Ising model on the honeycomb lattice, with J₁, J₃, J₄, J₅ and J₆

The infinite honeycomb lattice consists of the integer points (x, y) with x − y not divisible by 3, with metric R² = x² + xy + y². Each site has a spin σ = ±1, and H = Σ J σᵢσⱼ, counting each pair once, with couplings labelled by symmetry class.

class | R² | example | pairs per site
1 | 1 | (1,0) to (0,1) | 3/2
3 | 4 | (−1,0) to (1,0) | 3/2
4 | 7 | (−2,0) to (0,1) | 3
5 | 9 | (−2,0) to (1,0) | 3
6 | 12 | (−2,0) to (0,2) | 3

Bound the ground-state energy per site, E₀, for (J₁, J₃, J₄, J₅, J₆) = (8, 4, −3, 3, −1), (4, −1, −1, 1, 1), (−4, 1, 1, 1, 1) and (8, −7, 5, 7, 3).

With spatial averages C = ⟨σᵢσⱼ⟩, the energy per site is E = (3/2)J₁C₁ + (3/2)J₃C₃ + 3J₄C₄ + 3J₅C₅ + 3J₆C₆. An inequality that holds in every state of a small cluster can be averaged over all the cluster's symmetry images. That makes it a linear constraint on these moments in any configuration, periodic or not. Below, a, b, c, … are the values on a cluster's sites, in order, and brackets give the classes of their pairs. Each step adds a constraint that the last optimum violates, and minimizes E again. The steps were picked from a wider search, with the final certificate known.

For (8, 4, −3, 3, −1), E = 12C₁ + 6C₃ − 9C₄ + 9C₅ − 3C₆. Term by term, E ≥ −39 at the moments (C₁, C₃, C₄, C₅, C₆) = (−1, −1, 1, −1, 1).
On the straight row a (−1,0), b (1,0), c (2,0) [bc in class 1; ab in 3; ac in 5], ⟨(a+b+c)²⟩ = 3 + 2C₁ + 2C₃ + 2C₅ ≥ 1, as the sum is odd, so L₁ = 1 + C₁ + C₃ + C₅ ≥ 0. It was −2 at the last optimum; now linear programming gives E ≥ −27 at (−1, 1, 1, −1, 1).
On the triangle a (0,−2), b (1,0), c (2,0) [bc in 1; ab in 4; ac in 6], (b+c−a)² ≥ 1 gives L₂ = 1 + C₁ − C₄ − C₆ ≥ 0. It was −2; now E ≥ −21 at (−1, 1, 1, −1, −1).
On (1,−1), (−2,0), (0,2) [ab, ac in 4; bc in 6], (b+c−a)² ≥ 1 gives L₃ = 1 − 2C₄ + C₆ ≥ 0. It was −2; now E ≥ −17 at (−1, 1, 1/3, −1, −1/3).
On (0,1), (3,1), (0,4) [all pairs in class 5], (a+b+c)² ≥ 1 gives L₄ = 1 + 3C₅ ≥ 0. It was −2; now E ≥ −15 at (−1, 1/3, 1/3, −1/3, −1/3).
On the parallelogram a (2,0), b (−1,1), c (0,1), d (1,0) [bc, cd, da in 1; ab in 4], one of a = b, b ≠ c, c ≠ d, d ≠ a must fail. Their failure rates obey (1 − C₄)/2 + 3(1 + C₁)/2 ≥ 1, or L₅ = 2 + 3C₁ − C₄ ≥ 0. It was −4/3; now E ≥ −29/2 at (−1/2, −1/6, 1/2, −1/3, 0).
On a (1,0), b (2,0), c (−1,1), d (0,2), e (1,2) [ab, de in 1; ac, ad, be, cd in a further class 2, with R² = 3; ae, bd in 3; bc, ce in 4], ⟨(a+b−c+d+e)²⟩ = 5 + 4C₁ + 4C₃ − 4C₄ ≥ 1, so L₆ = 1 + C₁ + C₃ − C₄ ≥ 0. It was −1/6; now E ≥ −41/3 at (−5/9, −1/9, 1/3, −1/3, 1/9).
The certificate is E + 41/3 = L₁ + 3L₂ + (8/3)L₄ + L₅ + 5L₆, in which no term is negative. From above, a search of periodic cells suggests σ = −1 only at (0,−1), (1,0), (5,0), (0,1), (2,1), (5,1), (1,3), (0,5), (1,5), with periods (3,3), (−3,6) (18-site 3×3 cell). Per cell 21 of 27, 15 of 27, 18 of 54, 36 of 54 and 24 of 54 pairs are antiparallel, which matches the optimum, so E₀ = −41/3.
Relative to the ordering energy (a uniformly random configuration’s energy minus this one’s), 41/3, the gap went 185%, 98%, 54%, 24%, 9.8%, 6.1%, 0, and dropping one constraint reopens it to 9.8% (L₁), 24% (L₂), 21% (L₄), 9.8% (L₅) or 6.1% (L₆). For general couplings the multipliers are (J₁ + 2J₃ + 6J₄ − 4J₆)/2 on L₁, −3J₆ on L₂, (6J₅ + 4J₆ − J₁ − 2J₃ − 6J₄)/6 on L₄, (J₁ − J₃ + 2J₆)/2 on L₅ and (J₃ + 4J₆ − J₁ − 6J₄)/2 on L₆. Varying J₆ alone, the proof holds for −2 ≤ J₆ ≤ −1/2. Below −2 the structure is beaten by σ = −1 only where x − y ≡ 1, 2 mod 6 (4-site cell), with moments (1/3, −1, 1/3, −1/3, 1).

For (4, −1, −1, 1, 1), E = 6C₁ − (3/2)C₃ − 3C₄ + 3C₅ + 3C₆. With L₁ to L₆, E ≥ −19/2 at (−2/3, 1, 0, −1/3, −1).
On (2,−2), (−2,0), (0,2) [all pairs in class 6], (a+b+c)² ≥ 1 gives L₇ = 1 + 3C₆ ≥ 0. It was −2; now E ≥ −47/6 at (−5/9, 1, 1/3, −1/3, −1/3).
On (−1,0), (2,0), (0,2) [bc in 3; ac in 4; ab in 5], (a+b−c)² ≥ 1 gives L₈ = 1 − C₃ − C₄ + C₅ ≥ 0. It was −2/3; now E ≥ −43/6 at (−7/9, 1, −1/3, −1/3, −1/3).
On a (0,2), b (2,0), c (1,0), d (0,1) [bc, cd, da in 1; ab in 3], one of a = b, b ≠ c, c ≠ d, d ≠ a must fail. Their failure rates obey (1 − C₃)/2 + 3(1 + C₁)/2 ≥ 1, or L₉ = 2 + 3C₁ − C₃ ≥ 0. It was −4/3; now E ≥ −41/6 at (−5/9, 1/3, 1/3, −1/3, −1/3).
On a (1,−1), b (1,0), c (2,0), d (−1,1), e (0,2) [ab, bc in 1; ac, bd, be, de in 2; ad, ce in 3; ae, cd in 4], ⟨(a+b+c−d−e)²⟩ = 5 + 4C₁ − 4C₃ − 4C₄ ≥ 1, so L₁₀ = 1 + C₁ − C₃ − C₄ ≥ 0. It was −2/9; now E ≥ −13/2 at (−3/5, 1/5, 1/5, −1/3, −1/3).
On a (1,0), b (0,1), c (2,1), d (3,1), e (0,2), add these lines, whose means follow the arrows:
  2(ab + be) + cd → 5C₁
  −bc → −C₃
  −(ad + de) → −2C₄
  −bd → −C₅
  2ae − (ac + ce) → 0, in class 2
Over 2⁵ states the least sum is −3, so L₁₁ = 3 + 5C₁ − C₃ − 2C₄ − C₅ ≥ 0. It was −4/15; now E ≥ −25/4 at (−1/2, 1/6, 1/3, −1/3, −1/3).
The certificate is E + 25/4 = (3/16)L₃ + (11/8)L₄ + (15/16)L₇ + (3/8)L₁₀ + (9/8)L₁₁. Take σ = −1 only where 4x − y ≡ 1, 2, 4, 8, 10, 11, 17, 19 mod 24 (16-site cell). Per cell 18 of 24, 10 of 24, 16 of 48, 32 of 48 and 32 of 48 pairs are antiparallel, which matches the optimum, so E₀ = −25/4.
Relative to the ordering energy, 25/4, the gap went 52%, 25%, 15%, 9.3%, 4.0%, 0, and dropping one constraint reopens it to 1.3% (L₃), 17% (L₄), 28% (L₇), 0.80% (L₁₀) or 4.0% (L₁₁). The simpler choice of σ = −1 only at (0,−1), (2,0), (−1,1), (0,1), (1,2), (1,3), with periods (3,−3), (3,3) (12-site cell) has moments (−5/9, −1/9, 1/3, −1/3, −1/3), so the certificate's nonzero term is L₁₀ = 2/9, and it lies (3/8)·(2/9) = 1/12 above the lower bound.

For (−4, 1, 1, 1, 1), E = −6C₁ + (3/2)C₃ + 3C₄ + 3C₅ + 3C₆. With L₁ to L₁₁, E ≥ −25/2 at (1, −1, −1, −1/3, −1/3).
On the sites of L₃, (a+b+c)² ≥ 1 gives L₁₂ = 1 + 2C₄ + C₆ ≥ 0. It was −4/3; now E ≥ −21/2 at (1, −1, −1/3, −1/3, −1/3).
On (−1,0), (1,0), (1,2) [ab, bc in 3; ac in 6], (a+b+c)² ≥ 1 gives L₁₃ = 1 + 2C₃ + C₆ ≥ 0. It was −4/3; now E ≥ −19/2 at (1, −1/3, −1/3, −1/3, −1/3).
On the sites of L₅, one of a ≠ b, b = c, c = d, d = a must fail. Their failure rates obey (1 + C₄)/2 + 3(1 − C₁)/2 ≥ 1, or L₁₄ = 2 − 3C₁ + C₄ ≥ 0. It was −4/3; now E ≥ −41/6 at (5/9, −1/3, −1/3, −1/3, −1/3).
On the sites of L₁₀, ⟨(a−b+c+d+e)²⟩ = 5 − 4C₁ + 4C₃ + 4C₄ ≥ 1, so L₁₅ = 1 − C₁ + C₃ + C₄ ≥ 0. It was −2/9; now E ≥ −13/2 at (2/3, −1/3, 0, −1/3, −1/3).
On the sites of L₉, one of a ≠ b, b = c, c = d, d = a must fail. Their failure rates obey (1 + C₃)/2 + 3(1 − C₁)/2 ≥ 1, or L₁₆ = 2 − 3C₁ + C₃ ≥ 0. It was −1/3, but (3/5, −1/5, −1/5, −1/3, −1/3) still reaches −13/2.
On the sites of L₁₁, add:
  −cd − 2(ab + be) → −5C₁
  bc → C₃
  ad + de → 2C₄
  −bd → −C₅
  2ae − (ac + ce) → 0, in class 2
Over 2⁵ states the least sum is −3, so L₁₇ = 3 − 5C₁ + C₃ + 2C₄ − C₅ ≥ 0. It was −4/15; now E ≥ −25/4 at (1/2, −1/6, −1/3, −1/3, −1/3).
The certificate is E + 25/4 = (11/8)L₄ + (15/16)L₇ + (3/16)L₁₂ + (3/8)L₁₅ + (9/8)L₁₇. Take σ = −1 only where 4x − y ≡ 1, 2, 4, 5, 7, 8, 10, 11 mod 24 (16-site cell). Per cell 6 of 24, 14 of 24, 32 of 48, 32 of 48 and 32 of 48 pairs are antiparallel, which matches the optimum, so E₀ = −25/4.
Relative to the ordering energy, 25/4, the gap went 100%, 68%, 52%, 9.3%, 4.0%, 4.0%, 0, and dropping one constraint reopens it to 36% (L₄), 28% (L₇), 4.0% (L₁₂), 0.80% (L₁₅) or 4.0% (L₁₇). As C₃ = −1/6 − (1/12)L₄ + (1/8)L₇ − (3/8)L₁₂ + (5/4)L₁₅ − (1/4)L₁₇, any configuration within ε of E₀ has −1/6 − 2ε ≤ C₃ ≤ −1/6 + (10/3)ε.

For (8, −7, 5, 7, 3), E = 12C₁ − (21/2)C₃ + 15C₄ + 21C₅ + 9C₆. With L₁ to L₁₇, E ≥ −59/2 at (−1/3, 1, −1/3, −1/3, −1/3).
On the sites of L₁₃, (a−b+c)² ≥ 1 gives L₁₈ = 1 − 2C₃ + C₆ ≥ 0. It was −4/3; now E ≥ −55/2 at (−1/3, 1, −1, −1/3, 1).
On (−2,0), (1,0), (0,1) [bc in 1; ac in 4; ab in 5], (a+b+c)² ≥ 1 gives L₁₉ = 1 + C₁ + C₄ + C₅ ≥ 0. It was −2/3; now E ≥ −45/2 at (−1/3, 1/3, −1/3, −1/3, −1/3).
On a (0,−2), b (0,−1), c (1,−1), d (−2,0), e (1,0), f (2,0), g (−1,1), k (−2,2), l (0,2), add:
  12gk + 7(ab + ef) + 2(bc + ce) → 30C₁
  2cg − 5(ad + dk + fl + kl) → −18C₃
  7(ag + bk + ek + fg) + 2(ae + bf) → 32C₄
  2ck → 2C₅
  7(ak + fk) + 2af → 16C₆
  7(bg + eg) + 2(ac + be + cf) − 5(bd + dg + el + gl) → 0, in class 2
Over 2⁹ states the least sum is −26, so L₂₀ = 13 + 15C₁ − 9C₃ + 16C₄ + C₅ + 8C₆ ≥ 0. It was −10/3; now E ≥ −20 at (2/9, 8/9, −8/9, −1/3, 7/9).
On a (0,−2), b (2,−2), c (0,−1), d (1,−1), e (−2,0), f (−1,0), g (1,0), k (2,0), l (−1,1), m (0,1), o (2,1), p (−2,2), r (0,2), s (−2,3), add:
  5(ko + ps) + 4(ac + gk + lp) + 2mr + bd + cd + cf + ef → 28C₁
  −(bk + ep) − 5(kr + mo + ms + pr) − 6cm → −28C₃
  8(gp + kl) + 5(ck + cp) + 4(ag + al) + bm + do + dr + em + fr + fs → 40C₄
  4(am + gs + lo) → 12C₅
  5(co + cs) + 4(ak + ap + kp) + br + er → 24C₆
  4(cg + cl + gl) − 2(km + mp) − 4(gr + lr) → 0, in class 2
Over 2¹⁴ states the least sum is −36, so L₂₁ = 9 + 7C₁ − 7C₃ + 10C₄ + 3C₅ + 6C₆ ≥ 0. It was −8/9; now E ≥ −739/38 at (−17/57, 1/3, −3/19, −1/3, −1/3).
On a cluster of 12 sites, optimized weights (not listed), checked on all 2¹² states, give L₂₂ = 99 + 94C₁ − 82C₃ + 82C₄ + 34C₅ + 69C₆ ≥ 0. It was −208/57; now E ≥ −349/18 at (−7/27, 13/27, −7/27, −1/3, −1/27).
The certificate is E + 349/18 = (2693/468)L₄ + (7/104)L₁₈ + (25/104)L₂₀ + (307/312)L₂₁ + (5/312)L₂₂. Take σ = −1 only at (0,−1), (1,0), (2,0), (4,0), (0,1), (5,1), (0,2), (1,2), (0,4), with periods (3,3), (−3,6) (18-site 3×3 cell). Per cell 17 of 27, 7 of 27, 34 of 54, 36 of 54 and 28 of 54 pairs are antiparallel, which matches the optimum, so E₀ = −349/18.
Relative to the ordering energy, 349/18, the gap went 52%, 42%, 16%, 3.2%, 0.30%, 0, and dropping one constraint reopens it to 47% (L₄), 0.11% (L₁₈), 0.92% (L₂₀), 3.2% (L₂₁) or 0.30% (L₂₂). The simpler choice of σ = −1 only where 4x − y ≡ 1, 2, 4, 10, 11, 14 mod 18 (12-site cell) has moments (−1/9, 5/9, −1/3, −1/3, 1/9), so the certificate's nonzero terms are L₂₀ = 14/9, L₂₁ = 2/3 and L₂₂ = 12, and it lies (25/104)·(14/9) + (307/312)·(2/3) + (5/312)·12 = 11/9 above the lower bound.

The searches whose results were kept took 2 s.